The fourth gap of the optical superlattice −2.5 cos 2x + 5 cos 6x

An atom on the infinite line has H = −d²/dx² + V with V = −2.5 cos 2x + 5 cos 6x, of period π, in recoil units. Bound the gap between bands 4 and 5.

Bounds are rounded outwards (lower ones down, upper ones up). Percentages, and bounds on the gap for this V, come from the printed numbers.

V is even, so by Floquet theory gap n lies between the levels aₙ and bₙ that grow out of cos nx and sin nx. Here they are a₄ and b₄, of period π. Subdividing the period proves V ≥ v = −6.31, against −7.5 from the amplitudes alone.

a₄ is the third level among 1, cos 2x, cos 4x, …, where
V × 1 = −2.5 cos 2x + 5 cos 6x
V cos 2x = −1.25 + 1.25 cos 4x + 2.5 cos 8x
V cos 4x = 1.25 cos 2x − 1.25 cos 6x + 2.5 cos 10x
V cos 6x = 2.5 − 1.25 cos 4x − 1.25 cos 8x + 2.5 cos 12x
V cos 8x = 2.5 cos 2x − 1.25 cos 6x − 1.25 cos 10x + 2.5 cos 14x
Twice the mean of f(H − E)g, for f and g up to cos 8x, is the matrix

  [−2E, −2.5, 0, 5, 0]
  [−2.5, 4 − E, 1.25, 0, 2.5]
  [0, 1.25, 16 − E, −1.25, 0]
  [5, 0, −1.25, 36 − E, −1.25]
  [0, 2.5, 0, −1.25, 64 − E]

At E = 16.051 its pivots in Gaussian elimination (exact in sign) are −32.1, −11.9, 0.0808, 0.108 and −29.1. As three are negative, min–max gives a₄ < 16.051. On the omitted waves H − E ≥ q² + v − E, where q ≥ 10 is the wave number. So the Schur complement is at least the matrix minus Σ uuᵀ/(q² + v − E), with u each wave's column of couplings. For the lower bound take E = 15.97:

omitted | u | denominator
cos 10x | (0, 0, 2.5, 0, −1.25) | 100 − 6.31 − 15.97 = 77.72
cos 12x | (0, 0, 0, 2.5, 0) | 144 − 6.31 − 15.97 = 121.72
cos 14x | (0, 0, 0, 0, 2.5) | 196 − 6.31 − 15.97 = 173.72

The entries that change are
(3, 3): 0.03 − 6.25/77.72 ≈ −0.050417
(3, 5): 0 + 3.125/77.72 ≈ 0.040208
(4, 4): 20.03 − 6.25/121.72 ≈ 19.978653
(5, 5): 48.03 − 1.5625/77.72 − 6.25/173.72 ≈ 47.973918

The pivots become −31.9, −11.8, 0.0823, 0.503 and 23.5. As only two are negative, a₄ ≥ 15.97.

b₄ is the second level among sin 2x, sin 4x, sin 6x, …, where
V sin 2x = −3.75 sin 4x + 2.5 sin 8x
V sin 4x = −3.75 sin 2x − 1.25 sin 6x + 2.5 sin 10x
V sin 6x = −1.25 sin 4x − 1.25 sin 8x + 2.5 sin 12x
V sin 8x = 2.5 sin 2x − 1.25 sin 6x − 1.25 sin 10x + 2.5 sin 14x
V sin 10x = 2.5 sin 4x − 1.25 sin 8x − 1.25 sin 12x + 2.5 sin 16x
Up to sin 10x the matrix is

  [4 − E, −3.75, 0, 2.5, 0]
  [−3.75, 16 − E, −1.25, 0, 2.5]
  [0, −1.25, 36 − E, −1.25, 0]
  [2.5, 0, −1.25, 64 − E, −1.25]
  [0, 2.5, 0, −1.25, 100 − E]

At E = 16.919 its pivots are −12.9, 0.170, 9.86, 40.0 and −0.104. As two are negative, b₄ < 16.919. For the lower bound take E = 16.918:

omitted | u | denominator
sin 12x | (0, 0, 2.5, 0, −1.25) | 144 − 6.31 − 16.918 = 120.772
sin 14x | (0, 0, 0, 2.5, 0) | 196 − 6.31 − 16.918 = 172.772
sin 16x | (0, 0, 0, 0, 2.5) | 256 − 6.31 − 16.918 = 232.772

The entries that change are
(3, 3): 19.082 − 6.25/120.772 ≈ 19.03025
(3, 5): 0 + 3.125/120.772 ≈ 0.02588
(4, 4): 47.082 − 6.25/172.772 ≈ 47.04583
(5, 5): 83.082 − 1.5625/120.772 − 6.25/232.772 ≈ 83.04221

The pivots become −12.9, 0.171, 9.87, 40.1 and 0.686. As only one is negative, b₄ ≥ 16.918.

So 0.867 ≤ b₄ − a₄ ≤ 0.949. With other numbers of waves in each sector:

waves | a₄ | b₄ | uncertainty/gap | time
3 | [15.93, 16.14] | [16.909, 17.000] | 32% | 3 ms
4 | [15.971, 16.052] | [16.913, 16.987] | 16% | 3 ms
5 | [15.970, 16.051] | [16.91856, 16.91892] | 8.6% | 2 ms
6 | [15.97679, 15.97713] | [16.918582, 16.918615] | 0.040% | 2 ms
7 | [15.976813, 15.976838] | [16.918582, 16.918605] | 0.0051% | 2 ms
8 | [15.976813, 15.976837] | [16.91858341, 16.91858348] | 0.0026% | 2 ms
9 | [15.97681382, 15.97681389] | [16.91858341, 16.91858342] | 8.5×10⁻⁶% | 2 ms

The gap therefore lies in [0.94176952, 0.94176960]. Against b₄ ≈ 16.9185834, the upper bound from five waves, 16.9189151, is 0.0003317 too high and the lower one, 16.9185674, is 0.0000160 too low. Using the smallest denominator throughout would leave it 0.0000402 too low. Aronszajn's projection of V − v on the same waves leaves it 0.0000109 too low.

Perturbatively, a₄ − b₄ is about twice the amplitude for scattering from wave number −4 to 4. Keeping only forward steps:
−4 → −2 → 0 → 2 → 4: (−1.25)×(−1.25)×(−1.25)×(−1.25)/(12×16×12) ≈ 0.00106
−4 → −2 → 4: (−1.25)×2.5/12 ≈ −0.260
−4 → 2 → 4: 2.5×(−1.25)/12 ≈ −0.260
Twice their sum is about −1.04, which is 1.10 times the true value.

Changing one amplitude:

amplitude of cos 6x | a₄ − b₄
−5 | [0.952, 0.953]
0 | [0.00209, 0.00210]
2.5 | [−0.500, −0.499]
5 | [−0.942, −0.941]
10 | [−1.57, −1.56]
15 | [−1.89, −1.88]

The change of sign proves that gap 4 closes for some amplitude between 0 and 2.5.